Closed-form bounds for a C₁₆H₁₂ hydrocarbon with three hexagons in the Hubbard model

The molecule is C₁₆H₁₂, with the SMILES C=Cc1cccc2ccc3ccccc3c12. Its 16 carbons, numbered in that order, have one π orbital each, and the 18 bonds are 1–2–…–16, 3–16, 7–16 and 10–15. The Hamiltonian is H = −t Σ hᵢⱼ + U Σ nᵢ↑nᵢ↓, where hᵢⱼ = Σσ (c†ᵢσ cⱼσ + h.c.) hops along a bond. Here t = 1 and U = 4, so energies are in units of t.

We bracket E₀, the lowest energy of this finite lattice model with 16 π electrons, from the bond graph and its spectrum. Working figures are rounded, while bounds come from interval arithmetic.

Bounds are rounded outwards (lower ones down, upper ones up), and working figures to the nearest. Gaps and percentages come from the printed bounds, and a percentage after “at least” is rounded down.

The graph is bipartite, with the eight atoms 1, 3, 5, 7, 9, 11, 13 and 15 on one sublattice and eight on the other, so by Lieb's theorem the ground state has spin 0. Its adjacency matrix A has no zero eigenvalues, and the eigenvalues are ±x, where y = x² solves y⁸ − 18y⁷ + 128y⁶ − 468y⁵ + 957y⁴ − 1110y³ + 702y² − 217y + 25 = 0. So x = 2.4702, 2.0093, 1.6428, 1.3595, 1.2548, 1, 0.6753 and 0.5323. Dropping the repulsion gives E₀ ≥ −2Σx ≥ −21.889.

Langer and Mattis's bound splits H − 16 by spin, into two copies of Tσ + Σsᵢ(nᵢσ − ½), where Tσ is one spin's hopping and sᵢ = 2nᵢ,−σ − 1 = ±1 is conserved. With s the diagonal matrix of those signs, each is at least −½tr√(A² + 1 − (As + sA)). Changing sign on one sublattice reverses only the last term, so by concavity it can be dropped:
E₀ ≥ 16 − tr√(A² + 1) ≈ 16 − 2(2.6649 + 2.2444 + 1.9232 + 1.6877 + 1.6045 + 1.4142 + 1.2067 + 1.1328) = −11.7568, and the certified bound is E₀ ≥ −11.757.

Counting closed walks avoids the eigenvalues. From tr A² = 36, Jensen's inequality gives E₀ ≥ 16 − 16√(9/4 + 1) ≥ −12.845. The graph has 18 bonds, 25 two-bond paths, 36 three-bond paths, five three-armed stars and three 6-cycles, so tr A⁴ = 2×18 + 4×25 = 136 and tr A⁶ = 2×18 + 12×25 + 6×36 + 12×5 + 12×3 = 648. The Gauss rule with these moments of y = x² has nodes at the roots of 55y² − 342y + 302, 1.0657 and 5.1525, with weights 11.3634 and 4.6366. It can only overestimate √(y + 1), whose fourth derivative is negative, so E₀ ≥ −11.833, which recovers 93% of the 1.088 that Jensen lost.

For upper bounds, let the two spins fill the negative levels of −A with opposite staggered potentials ±Δ. At Δ = 1.5, with ω = √(x² + Δ²), each eigenvalue ±x contributes −x²/ω to the hopping energy and Δ/ω to the total staggered moment.

x | eigenvalues | ω | x²/ω | Δ/ω
2.4702 | 2 | 2.8900 | 2.1114 | 0.5190
2.0093 | 2 | 2.5074 | 1.6101 | 0.5982
1.6428 | 2 | 2.2246 | 1.2132 | 0.6743
1.3595 | 2 | 2.0244 | 0.9130 | 0.7410
1.2548 | 2 | 1.9556 | 0.8051 | 0.7670
1.0000 | 2 | 1.8028 | 0.5547 | 0.8320
0.6753 | 2 | 1.6450 | 0.2772 | 0.9119
0.5323 | 2 | 1.5916 | 0.1780 | 0.9424

The hopping energy is −15.3254, and the moment per atom is m = 0.74823. Each atom's double occupancy is (1 − mᵢ²)/4, and uneven moments only lower the total, so this spin-density wave's repulsion is at most 16(1 − m²) ≈ 7.0424, and E₀ ≤ −8.282. A self-consistent unrestricted determinant reaches −8.317, with |n↑ − n↓| = 0.87 (1), 0.77 (2, 4, 6, 8, 9, 11), 0.76 (5, 12, 13, 14), 0.68 (3, 16) and 0.67 (7, 10, 15) on the atoms in brackets.

A product of singlets puts the six-electron ground state on the hexagons {3, 4, 5, 6, 7, 16} and {10, 11, 12, 13, 14, 15} (at most −3.6687 each) and the two-electron one on 1–2 and 8–9 (2 − √8 = −0.8284 each). The other four bonds average to zero, so E₀ ≤ −8.994.

With the product of singlets, −11.757 ≤ E₀ ≤ −8.994, a gap of 31% of that state's binding energy from separate atoms. A matrix-product state of bond dimension 200 reaches −10.258, so at least 45% of that gap is on the upper side. Redoing the closed-form constructions at other U, with Δ retuned (to 0, the free determinant, for U ≤ 2), gives:

U | E₀ ≥ | ≤ spin-density wave | ≤ product of singlets | gap to the best of these
0.5 | −20.004 | −19.888 | −18.081 | 0.58%
1 | −18.340 | −17.888 | −16.325 | 2.5%
2 | −15.592 | −13.888 | −13.290 | 12%
8 | −7.596 | −4.397 | −5.040 | 51%
16 | −4.268 | −2.236 | −2.613 | 63%